Heat-bath dynamics of the antiferromagnetic Ising chain in a field

Each site of an infinite chain has a spin + or −. A configuration's weight has a factor 1/2 for each pair of equal neighbours and 2 for each + spin. At rate 1 each site is redrawn given all the others. Bound the generator's gap Δ in equilibrium.

All bounds are rounded outwards (lower ones down, upper ones up). The percentage width comes from the printed bounds, as does the percentage after “at least”, which is rounded down.

Minus the generator is H = Σhᵢ, with projectors hᵢ = 1 − (conditional average over site i). In each context, with a dot for that site, the odds of +:− are
1:2 in +·+
2:1 in +·− −·+
8:1 in −·−

Path coupling gives Δ ≥ κ if a one-site difference between two copies always heals faster, by κ, than it spreads. It spreads to a neighbour at the difference of that neighbour's two flip rates. The worst contexts, one for each net rate:
context | healing rate | spreading rates at offsets −1,1 | net
−+·+− | 1 | 2/9, 2/9 | 5/9
++·+− | 1 | 1/3, 2/9 | 4/9
++·++ | 1 | 1/3, 1/3 | 1/3
So Δ ≥ 1/3.

H² is H plus anticommutators, and only nearby ones can be negative. They obey {hᵢ,hⱼ} ≥ −c(hᵢ + hⱼ), with c the largest canonical correlation below 1 between the two sites, given the rest. The leading cases, one for each nonzero value:
context | joint weights | c²
+··+ | [[1,2], [2,1]] | 3²/(3·3·3·3) = 1/9
+··− | [[4,2], [8,1]] | 12²/(6·9·12·3) = 2/27
−··− | [[16,8], [8,1]] | 48²/(24·9·24·9) = 4/81
So c ≤ 1/3: H² ≥ (1 − 2c)H gives Δ ≥ 1/3.

The transfer matrix on +, − is [[2,2], [4,1]]/2. From 2x² − 3x − 3 = 0 its top eigenvalue is (3 + √33)/4, with left vector (1, 0.5931) and right (1, 1.186). Unrounded, these give P(++) = 0.26853, P(+−) = 0.31851, P(−+) = 0.31851, P(−−) = 0.09445.

Upper bounds. A test function Σₓe^(ikx)uₓ gives Δ ≤ f/S, its Dirichlet form over its variance, per site. Below, [w] is 1 where the string w occurs and 0 elsewhere. For u = spin at k = π, f sums probability × rate × |change|² over one direction of each move that contributes: +(−→+)+ 0.24566 × 1/3 × 4; +(−→+)− 0.072848 × 2/3 × 4; −(−→+)+ 0.072848 × 2/3 × 4; −(−→+)− 0.021602 × 8/9 × 4. S is the Fourier sum of the covariances at all distances, and both come from unrounded values. The best few distinct bounds from each length of string, with k the best multiple of π/2 or π/3 for each u:
u | mean | covariance at distance 0, 1, … | k | S | f | Δ ≤
spin | 0.174 | 0.970, −0.304, 0.0955 | π | 1.8568 | 0.79288 | 0.428
[++] | 0.269 | 0.196, 0.0507, −0.0159 | 2π/3 | 0.1724 | 0.1790 | 1.04
[+−] | 0.319 | 0.217, −0.101, 0.0318 | π | 0.513 | 0.295 | 0.576
[+−+] | 0.246 | 0.185, −0.0604, 0.0425 | π | 0.430 | 0.209 | 0.487
[−+−] | 0.173 | 0.143, −0.0299, 0.0425 | π | 0.3264 | 0.2090 | 0.641
[+−+−] | 0.133 | 0.116, −0.0178, 0.0380, −0.0178 | π | 0.2789 | 0.2088 | 0.749
Optimizing u on 2, 3, 4, 7, 9 sites (2, 4, 8, 64, 256 parameters, 0.3 s) gives Δ ≤ 0.42701, 0.426167, 0.426165, 0.426165, 0.426165 at k = π.

Lower bounds. Let εₘ be the least nonzero level of m consecutive terms with the worst fixed boundary. Terms more than 1 apart commute, so their products are ≥ 0, and ‖h‖ ≤ 1. Squaring the block and adding its translates, as Knabe did, then gives Δ ≥ (mεₘ − 1)/(m − 1). Gosset and Mozgunov's weights j(m + 1 − j) on the terms give (35/32)(ε₅ − 1/7) at m = 5. A semidefinite program also finds a γ for which H² − γH splits into positive m-term pieces and positive distant products, so Δ ≥ γ.
m | largest matrix | εₘ ≥ | that boundary | Knabe | Gosset–Mozgunov | unknowns in the program | γ | seconds
2 | 4 | 2/3 | +…+ | 1/3 | 1/3 | 4 | 0.415 | 0.01
3 | 8 | 0.5713 | +…+ | 0.356 | 0.376 | 24 | 0.4244 | 0.02
4 | 16 | 0.5223 | +…+ | 0.363 | 0.383 | 112 | 0.426105 | 0.03
5 | 32 | 0.4949 | +…+ | 0.368 | 0.385 | 480 | 0.426149 | 0.1
6 | 64 | 0.4776 | +…+ | 0.373 | 0.384 | – | not run | <0.01
7 | 128 | 0.4661 | +…+ | 0.377 | 0.382 | – | not run | 0.02
8 | 256 | 0.4581 | +…+ | 0.380 | 0.381 | – | not run | 0.09

So 0.426149 ≤ Δ ≤ 0.426165, a width of 0.0038% of the upper bound. The level ε₈ exceeds Δ by at least 7.4%.